A lower bound worked in full for HPNO with N–O at 1.4 Å, (3e, 3o)

The model geometry is planar Cs, with these bond lengths in Å: N–O 1.19; P–N 1.65; P–H 1.43. Angles: O–N–P 140°, H–P–N 92°. Dihedral: O–N–P–H 180°. From there N–O is set to 1.4 Å, the pieces moving rigidly. H is the Coulomb Hamiltonian of 3 electrons in the 3 natural orbitals of a ²A′ CASSCF/cc-pVDZ solution, with 14 inner orbitals (11 a′, 3 a″) kept full.

Orbitals (Cs labels; main atomic weights):
1 (a′): σ(N–O); O 2p 55%, N 2p 40%
2 (a′): in-plane π*(N–O); O 2p 86%, N 2p 10%
3 (a′): σ*(N–O); O 2p 38%, N 2p 37%

With E_pq = Σ_σ a†_pσ a_qσ, and leaving out the constant energy of the nuclei and inner orbitals, H = Σ h_pq E_pq + ½ Σ (pq|rs)(E_pq E_rs − δ_qr E_ps). The integrals below, rounded to whole millihartrees (mEh), define this finite model, whose lower bounds say nothing about the continuum. Those not related to them by permutation symmetry are zero.
h₁₁ = −2005, h₂₂ = −1697, h₃₃ = −1324, h₁₂ = −29, h₁₃ = 183, h₂₃ = −10
(11|11) = 684, (22|22) = 717, (33|33) = 777, (11|22) = 574, (11|33) = 709, (22|33) = 610
(12|12) = 25, (13|13) = 220, (23|23) = 30
(11|12) = 4, (11|13) = −33, (11|23) = −7, (12|13) = −27, (12|22) = 24, (12|23) = −17, (12|33) = −2, (13|22) = −158, (13|23) = −15, (13|33) = −30, (22|23) = 12, (23|33) = −4

Enclose its lowest doublet energy E by a trial state and a certificate short enough to check.

Energy bounds are rounded outwards (lower ones down, upper ones up), and floors on eigenvalues and the certificate's constant are rounded down. Gaps come from the printed energies.

The determinant Φ with occupations |210⟩ has E₀ = 2h₁₁ + h₂₂ + (11|11) + 2(11|22) − (12|12) = −3900. These orthogonal functions have its spin:
E₃₁²Φ/2, with coupling to Φ (13|13) = 220, lies −2h₁₁ + 2h₃₃ − (11|11) + (33|33) − 2(11|22) + 2(22|33) + (12|12) − (23|23) = 1522 above it
E₂₁E₃₁Φ, with coupling to Φ (12|13) = −27, lies −2h₁₁ + h₂₂ + h₃₃ − (11|11) + (22|22) − 2(11|22) + 2(22|33) + (12|12) − (23|23) = 1089 above it
E₃₂E₂₁Φ, with squared norm 2 and coupling to Φ h₁₃ + (11|13) + (12|23) + (13|22) = −25
On Φ and these, H − E₀ has the lower triangle [0; 220, 1522; −27, −2, 1089; −25, 29, −23, 1349]. The coefficients 1, −0.14, 0.02, 0.02 give E ≤ −3900 − 33.0432/1.0208 ≤ −3932.36. Full CI, which is numerically exact, gives E ≤ −3932.976, so the correlation energy E₀ − E is 32.976 mEh.

On 3 electrons, H is a sum over pairs of K = (h + h′)/2 + v, where h and h′ act on the pair's two electrons and v is their repulsion. A doublet has on average 1.5 singlet and 1.5 triplet pairs. Each costs at least K's lowest eigenvalue for its spin (the D condition). The normalized pair 11 has 2×(−2005)/2 + 684 = −1321.0, and 12 has (−2005 − 1697)/2 + 574 ± 25. Here are K's blocks, as rounded lower triangles, each with a floor on its eigenvalues that was proved by exact elimination.
Singlet 11, 12, 13, 22, 23, 33: [−1321.0; −14.8, −1252.0; 82.7, −39.0, −735.5; 25.0, 13.4, −24.0, −980.0; −38.2, −83.5, −31.5, 9.9, −870.5; 220.0, −21.2, 87.0, 30.0, −12.7, −547.0] ≥ −1388.4
Triplet 12, 13, 23: [−1302.0; 15.0, −1175.5; 49.5, −1.5, −930.5] ≥ −1310.2
So E ≥ −1.5×1388.4 − 1.5×1310.2 = −4047.9, a gap of 349% of the correlation energy.

Holes give the Q condition. The full shell has the Fock elements F₁₁ = −2005 + 684 + 2×574 − 25 + 2×709 − 220 = 1000, F₂₂ = −1697 + 717 + 2×574 − 25 + 2×610 − 30 = 1333, F₃₃ = −1324 + 777 + 2×709 − 220 + 2×610 − 30 = 1841, F₁₂ = 10, F₁₃ = −179 and F₂₃ = 11, and the energy tr(h + F) = −852. Its 3 holes have −F for h and the same repulsion, and form 1.5 singlet and 1.5 triplet pairs.
Singlet 11, 12, 13, 22, 23, 33: [−316.0; −1.4, −567.5; 79.9, −39.5, −491.5; 25.0, 26.9, −24.0, −616.0; −38.2, −85.5, −22.0, 9.2, −947.0; 220.0, −21.2, 84.1, 30.0, −13.4, −1064.0] ≥ −1131.6
Triplet 12, 13, 23: [−617.5; 14.5, −931.5; 51.5, 8.0, −1007.0] ≥ −1014.2
So E ≥ −852 − 1.5×1131.6 − 1.5×1014.2 = −4070.7, a gap of 418%.

Subtracting squares first does better. Let γ_pq = ⟨E_pq⟩ and Γ_pq,rs = Σ_στ ⟨a†_pσ a†_qτ a_sτ a_rσ⟩ = Γ_qp,sr = Γ_rs,pq in a real state, so that ⟨H⟩ = Σ h_pq γ_pq + ½ Σ (pr|qs) Γ_pq,rs. ‖B‖² is ⟨B†B⟩ summed over any spin components, P†_pq = a†_p↑a†_q↓ + a†_q↑a†_p↓ (one term if p = q), and σ_pq = a†_p σ a_q with Pauli's matrices.
s₁ = ‖P†₁₃ + 0.4P†₁₁ − 0.08P†₁₂ + 0.06P†₃₃‖² = 2.1764 − 1.1664γ₁₁ − 0.0064γ₂₂ − 1.0036γ₃₃ + 0.064γ₁₂ − 0.92γ₁₃ + 0.16γ₂₃ + 0.08Γ₁₁,₁₁ + 0.0064Γ₁₂,₁₂ + 0.0064Γ₁₂,₂₁ + Γ₁₃,₁₃ + Γ₁₃,₃₁ + 0.0018Γ₃₃,₃₃ − 0.064Γ₁₁,₁₂ + 0.8Γ₁₁,₁₃ + 0.024Γ₁₁,₃₃ − 0.16Γ₁₂,₁₃ − 0.16Γ₁₂,₃₁ − 0.0096Γ₁₂,₃₃ + 0.12Γ₁₃,₃₃
s₂ = ‖σ₁₃ − 0.14σ₃₁ + 0.05σ₂₂ + 0.04σ₂₁‖² = 0.0636γ₁₁ + 0.0075γ₂₂ + 3γ₃₃ + 0.012γ₁₂ − 0.0032Γ₁₂,₁₂ − 0.0016Γ₁₂,₂₁ − 2.0392Γ₁₃,₁₃ − 1.0196Γ₁₃,₃₁ − 0.0075Γ₂₂,₂₂ − 0.24Γ₁₁,₂₃ + 0.84Γ₁₁,₃₃ + 0.0224Γ₁₂,₁₃ − 0.012Γ₁₂,₂₂ − 0.172Γ₁₂,₂₃ + 0.0112Γ₁₂,₃₁ − 0.086Γ₁₂,₃₂
s₃ = ‖P†₁₁ + 0.31P†₂₂ + 0.14P†₃₃‖² = 1.1157 − γ₁₁ − 0.0961γ₂₂ − 0.0196γ₃₃ + 0.5Γ₁₁,₁₁ + 0.04805Γ₂₂,₂₂ + 0.0098Γ₃₃,₃₃ + 0.31Γ₁₁,₂₂ + 0.14Γ₁₁,₃₃ + 0.0434Γ₂₂,₃₃
s₄ = ‖P†₁₁ − 0.43P†₁₃ − 0.19P†₁₂ + 0.16P†₃₃‖² = 1.4676 − 1.221γ₁₁ − 0.0361γ₂₂ − 0.2105γ₃₃ + 0.38γ₁₂ + 0.9976γ₁₃ − 0.1634γ₂₃ + 0.5Γ₁₁,₁₁ + 0.0361Γ₁₂,₁₂ + 0.0361Γ₁₂,₂₁ + 0.1849Γ₁₃,₁₃ + 0.1849Γ₁₃,₃₁ + 0.0128Γ₃₃,₃₃ − 0.38Γ₁₁,₁₂ − 0.86Γ₁₁,₁₃ + 0.16Γ₁₁,₃₃ + 0.1634Γ₁₂,₁₃ + 0.1634Γ₁₂,₃₁ − 0.0608Γ₁₂,₃₃ − 0.1376Γ₁₃,₃₃

In ⟨H⟩ − 303.1s₁ − 196.8s₂ − 68.6s₃ − 46.2s₄, these coefficients change:
constant: −2.1764×303.1 − 1.1157×68.6 − 1.4676×46.2 ≥ −804.01
γ₁₁: −2005 + 1.1664×303.1 − 0.0636×196.8 + 68.6 + 1.221×46.2 ≈ −1538.97
γ₂₂: −1697 + 0.0064×303.1 − 0.0075×196.8 + 0.0961×68.6 + 0.0361×46.2 ≈ −1688.28
γ₃₃: −1324 + 1.0036×303.1 − 3×196.8 + 0.0196×68.6 + 0.2105×46.2 ≈ −1599.14
γ₁₂: −58 − 0.064×303.1 − 0.012×196.8 − 0.38×46.2 ≈ −97.32
γ₁₃: 366 + 0.92×303.1 − 0.9976×46.2 ≈ 598.76
γ₂₃: −20 − 0.16×303.1 + 0.1634×46.2 ≈ −60.95
Γ₁₁,₁₁: 342 − 0.08×303.1 − 0.5×68.6 − 0.5×46.2 ≈ 260.35
Γ₁₂,₁₂: 574 − 0.0064×303.1 + 0.0032×196.8 − 0.0361×46.2 ≈ 571.02
Γ₁₂,₂₁: 25 − 0.0064×303.1 + 0.0016×196.8 − 0.0361×46.2 ≈ 21.71
Γ₁₃,₁₃: 709 − 303.1 + 2.0392×196.8 − 0.1849×46.2 ≈ 798.67
Γ₁₃,₃₁: 220 − 303.1 + 1.0196×196.8 − 0.1849×46.2 ≈ 109.01
Γ₂₂,₂₂: 358.5 + 0.0075×196.8 − 0.04805×68.6 ≈ 356.68
Γ₃₃,₃₃: 388.5 − 0.0018×303.1 − 0.0098×68.6 − 0.0128×46.2 ≈ 386.69
Γ₁₁,₁₂: 8 + 0.064×303.1 + 0.38×46.2 ≈ 44.95
Γ₁₁,₁₃: −66 − 0.8×303.1 + 0.86×46.2 ≈ −268.75
Γ₁₁,₂₂: 25 − 0.31×68.6 ≈ 3.73
Γ₁₁,₂₃: −54 + 0.24×196.8 ≈ −6.77
Γ₁₁,₃₃: 220 − 0.024×303.1 − 0.84×196.8 − 0.14×68.6 − 0.16×46.2 ≈ 30.42
Γ₁₂,₁₃: −14 + 0.16×303.1 − 0.0224×196.8 − 0.1634×46.2 ≈ 22.54
Γ₁₂,₂₂: 48 + 0.012×196.8 ≈ 50.36
Γ₁₂,₂₃: −34 + 0.172×196.8 ≈ −0.15
Γ₁₂,₃₁: −54 + 0.16×303.1 − 0.0112×196.8 − 0.1634×46.2 ≈ −15.26
Γ₁₂,₃₂: −316 + 0.086×196.8 ≈ −299.08
Γ₁₂,₃₃: −30 + 0.0096×303.1 + 0.0608×46.2 ≈ −24.28
Γ₁₃,₃₃: −60 − 0.12×303.1 + 0.1376×46.2 ≈ −90.01
Γ₂₂,₃₃: 30 − 0.0434×68.6 ≈ 27.02
Sharing each, unrounded, among its equal moments gives new integrals, and a new K.
Singlet 11, 12, 13, 22, 23, 33: [−1018.27; −2.62, −1020.89; 21.66, −11.60, −661.37; 3.73, 1.20, −24.04, −974.92; −4.79, 0.08, −41.33, −4.58, −1003.71; 30.42, −17.17, 148.04, 27.02, −27.20, −825.76] ≥ −1023.03
Triplet 12, 13, 23: [−1064.31; 3.66, −879.40; −0.23, −11.33, −1063.71] ≥ −1064.41
So E ≥ −804.01 − 1.5×1023.03 − 1.5×1064.41 = −3935.17, a gap of 6.7%, and with the short trial state −3935.17 ≤ E ≤ −3932.36.

What each square buys, with the weights optimized afresh each time:
square | E ≥ with those up to it | E ≥ with all but it
s₁ | −3976.9 | −4034.2
s₂ | −3957.3 | −3968.6
s₃ | −3945.4 | −3948.5
s₄ | −3935.2 | −3945.4

A semidefinite program over all squares of aa, a†a† and a†a (DQG) certifies −3933.430 (a gap of 1.4%, in 0.02 s). Adding T1 and T2′, the sums of two squares of cubic operators whose three-electron terms cancel, gives −3932.977 (exact but for rounding).